Second-order perturbation theory made rigorous: a lower bound on the ⁴S° energy of Ru³⁷⁺

In Ru³⁷⁺, N = 7 electrons move around a fixed nucleus of charge Z = 44. In atomic units their nonrelativistic Hamiltonian is H = Σ h_i + Σ 1/r_ij, with h = −½∇² − Z/r and the second sum over the 21 pairs. We bound E, the lowest energy with total spin S = 3/2, orbital angular momentum L = 0 and odd parity, in the continuum and not just in a basis set. H conserves those and the z components of S and L, so we fix them all. States and levels of H always mean those of this sector. Working is shown rounded, but the final bounds have been verified in interval arithmetic from the exact integrals. Bounds on E are rounded outwards, and the windows between them come from the printed numbers. Some other working uses unrounded values, so its last digits may not match, and a number printed as zero may only be small.

Shells and pairs
The levels of h are −Z²/2n², which is −968 for the K shell (1s) and −242 for the L shell (2s and 2p). Call everything orthogonal to them external, or X. There h ≥ −Z²/18 = −107.6. The lowest occupation of the shells is K²L⁵, with a one-electron energy of −(13/8)Z² = −3146. Its only ⁴S° term comes from the configuration 1s² 2s² 2p³. Call it Φ. Here are the hydrogenic pair states ψ, with the mean number of pairs that Φ has in each. The last column is the squared norm of the part of ψ/r₁₂ in which both electrons are external.
pair | number | ⟨r₁₂⟩ | ⟨1/r₁₂⟩ | both external
1s² ¹S | 1 | 0.04972 | 27.50 | 371
1s2s ¹S | 1 | 0.1402 | 10.20 | 70.4
1s2s ³S | 3 | 0.1423 | 8.269 | 1.91
1s2p ¹P° | 3/2 | 0.1161 | 11.43 | 36.6
1s2p ³P° | 9/2 | 0.1223 | 9.932 | 8.48
2s² ¹S | 1 | 0.1924 | 6.617 | 16.3
2s2p ¹P° | 3/2 | 0.1529 | 8.422 | 24.8
2s2p ³P° | 9/2 | 0.2024 | 5.844 | 3.08
2p² ¹S | 0 | 0.1553 | 9.539 | –
2p² ³P | 3 | 0.1641 | 7.219 | 6.98
2p² ¹D | 0 | 0.1605 | 8.147 | –
The pairs 2s² ¹S and 2p² ¹S have the same symmetry. The element between them is 0.04290 for r₁₂.

The upper bound
Summed over the pairs, the repulsion is 27.50 + 10.20 + 3·8.269 + (3/2)·11.43 + (9/2)·9.932 + 6.617 + (3/2)·8.422 + (9/2)·5.844 + 3·7.219 = 191.6, so the hydrogenic state has the energy −2954.4. With Z − q in place of Z in its orbitals, it has −(13/8)(Z² − q²) + 4.354(Z − q). That is least at q = 1.34, and gives E ≤ −2957.3. Hydrogenic orbitals with the separate charges 43.6 for 1s, 42.2 for 2s and 41.1 for 2p, made orthogonal in order of n, give E ≤ −2959.0.

Floors under the other states
Bazley's inequality says that 1/r₁₂ ≥ Π(Π r₁₂ Π)⁻¹Π for any projector Π on pair states. For each pair we may choose Π according to where the other electrons are, since that commutes with everything that acts on the pair. Take Π to project on the KK, KL or LL pair states, whichever makes the number of K electrons 2. The resulting Hamiltonian conserves the occupation of the shells. With two K electrons, each pair within the K and L shells keeps a repulsion of 1/⟨r₁₂⟩. The exception is 2s² ¹S with 2p² ¹S, whose 2 × 2 matrix has to be inverted. That gives them 5.539 and 6.863, with −1.530 between them. All other pairs keep nothing.

In K²L⁴X, the K and L electrons must have spin 1 or 2. Of such terms, 1s² 2s² 2p² with 1s² 2p⁴ ³P keeps the least repulsion, 20.11 + 7.131 + 3·7.027 + 8.613 + 3·8.176 + 5.539 + 6.541 + 3·4.940 + 6.095 = 114.5 in 1s² 2s² 2p², likewise 123.4 in 1s² 2p⁴, and −0.9 between them. The lower eigenvalue of that matrix is 114.4. In the same way, each other occupation that occurs in the sector has a floor under its energy.
occupation | one-electron energy ≥ | lowest term | repulsion kept | floor
K²L⁴X | −3011.6 | 1s² 2s² 2p² with 1s² 2p⁴ ³P | 114.4 | −2897.2
K²L³X² | −2877.1 | 1s² 2s² 2p with 1s² 2p³ ²P° | 80.9 | −2796.2
KL⁵X | −2285.6 | – | 0 | −2285.6
KL⁴X² | −2151.1 | – | 0 | −2151.1
L⁶X | −1559.6 | – | 0 | −1559.6
L⁵X² | −1425.1 | – | 0 | −1425.1
Of the remaining occupations that symmetry doesn't rule out, K²L²X³ has the lowest floor, −2689.2.
Φ itself keeps a repulsion of 153.9, for an energy of −2992.1. So far, then, E ≥ −2992.1.

Treating Φ exactly
We needn't give up any repulsion in Φ. Let μ = ⟨Φ|H|Φ⟩ = −2954.4, and let R = (H − μ)Φ be the residual. Divide the states orthogonal to Φ into parts, such that H is at least the operator that equals μ + g_c on part c, and let w_c be the squared norm of R in that part. For a state aΦ + Σ χ_c, completing the square in each χ_c gives
⟨H − μ + x⟩ ≥ x|a|² + Σ [2 Re(a⟨χ_c|R⟩) + (x + g_c)|χ_c|²] ≥ [x − Σ w_c/(x + g_c)]|a|².
So E ≥ μ − x whenever every x + g_c is positive and x ≥ Σ w_c/(x + g_c). This is the Feshbach–Schur, or Löwdin, bound. Each gap g_c is a floor less μ.

Since Φ is an eigenstate of Σ h_i, R is just the part of (Σ 1/r_ij)Φ that is orthogonal to Φ. Its weight in KL⁴X² is 70.4 + 3·1.91 + (3/2)·36.6 + (9/2)·8.48 = 169. Its weight in K²L⁴X can be estimated from the spherical mean Y(r) of the potential that an outer electron feels from the others. The external part of Y times its orbital has a squared norm of ⟨Y²⟩ less the part within K and L, which is 2520 − 2249 = 272 for 2s and 2917 − 2664 = 253 for 2p. That adds up to 1301 over the outer electrons, and with exchange and the other moves it is 1073. Its whole squared norm is the variance σ² = 1885, and the lowest gap is g = 57.3. Temple's inequality would give x = σ²/g = 32.9. Our inequality with a single part needs x(x + 57.3) = 1885, or x = 23.4. But not all of R lies at the lowest floor. With one part for each occupation, x = 15.9:
part | weight w | gap g | w/(x + g)
K²L⁴X | 1073 | 57.3 | 14.7
K²L³X² | 88.4 | 158.3 | 0.5
KL⁵X | 177 | 668.9 | 0.3
KL⁴X² | 169 | 803.3 | 0.2
L⁶X | 7.39 | 1395 | 0.0
L⁵X² | 371 | 1529 | 0.2

Step 1
We can divide a part further by the hydrogenic shell n of its external electrons, counting the continuum as n = ∞. Beyond shell n, each has h ≥ −Z²/2(n + 1)². At each step we try separating the next shell wherever we can, as far as n = 4 for one external electron and n = 3 for two.

Fixing the angular momentum l of a lone external electron fixes the parity of the others and limits their L, which can rule out their lowest term. In each part of K²L⁴X that isn't yet divided by l, we try separating the l with the most weight among those that would raise the floor.

The Hamiltonian H′ behind the floors discards D = H − H′ ≥ 0, whose mean in Φ is Δ = 191.6 − 153.9 = 37.6. With P = |Φ⟩⟨Φ|, our bound amounts to dropping (1 − P)D(1 − P). If we drop (1 − τP)D(1 − τP) instead, R is multiplied by τ, and Φ loses (1 − τ)²Δ. Writing s = Σ w_c/(x + g_c), the condition becomes x ≥ (1 − τ)²Δ + τ²s, which at the best τ is x ≥ sΔ/(s + Δ).

Of the seven divisions that we try, we list the best two.
try | x falls by
separate n = 3 in K²L⁴X | 3.4
separate l = 0 in K²L⁴X | 0.2
use the discarded repulsion | 4.3
So we use the discarded repulsion. Then x = 11.6, with s = 16.8.

Step 2
Of the seven divisions that we try, we list the best three.
try | x falls by
separate n = 3 in K²L⁴X | 2.0
separate l = 0 in K²L⁴X | 0.1
separate n = 3 in K²L³X² | 0.1
So we separate n = 3 in K²L⁴X. Then x = 9.6, with:
part | weight w | gap g | w/(x + g)
K²L⁴X with n = 3 for X | 359 | 57.3 | 5.4
K²L⁴X with n ≥ 4 for X | 714 | 104.3 | 6.3

Step 3
The floors don't need any repulsion in Φ. So where Π would put a pair's electron back in the L shell to make K²L⁵, we can instead project on pairs with that electron in shell n = 3. The largest eigenvalue of r₁₂ is under 13.62/Z with a K partner and 16.81/Z with an L partner, so that shell's floor in K²L⁴X rises by 44(2/13.62 + 4/16.81) = 16.9. But Φ then keeps only its KK repulsion, so Δ grows to 171.4.

Of the eight divisions that we try, we list the best three.
try | x falls by
separate l = 0 in K²L⁴X with n = 3 for X | 0.0
separate n = 4 in K²L⁴X | 0.5
separate n = 3 in K²L³X² | 0.1
let the n = 3 electron of K²L⁴X feel the repulsion | −1.3
So we separate n = 4 in K²L⁴X. Then x = 9.1, with:
part | weight w | gap g | w/(x + g)
K²L⁴X with n = 4 for X | 101 | 104.3 | 0.9
K²L⁴X with n ≥ 5 for X | 613 | 126.1 | 4.5

Step 4
Of the eight divisions that we try, we list the best three.
try | x falls by
separate l = 0 in K²L⁴X with n = 3 for X | 0.0
separate l = 0 in K²L⁴X with n ≥ 5 for X | 0.0
separate n = 3 in K²L³X² | 0.1
let the n = 3 electron of K²L⁴X feel the repulsion | −1.1
We keep a try only if it lowers x by at least 0.2, before rounding. Here none does, so we stop.

The proof
Take x = 9.2. The lowest gap of any state is 57.3, so every x + g_c is positive, and Σ w_c/(x + g_c) = 359.07/66.468 + 101.03/113.52 + 612.55/135.30 + 88.433/167.45 + 176.70/678.09 + 169.16/812.53 + 7.3878/1404.1 + 370.91/1538.5 = 12.06. With Δ = 37.65, that makes sΔ/(s + Δ) = 9.14 ≤ x. So E ≥ μ − 9.2, with μ ≥ −2954.5.

Result
−2963.7 ≤ E ≤ −2959.0. The window of 4.7 is 2.5% of the hydrogenic state's repulsion, where Bazley's inequality alone left 33.1.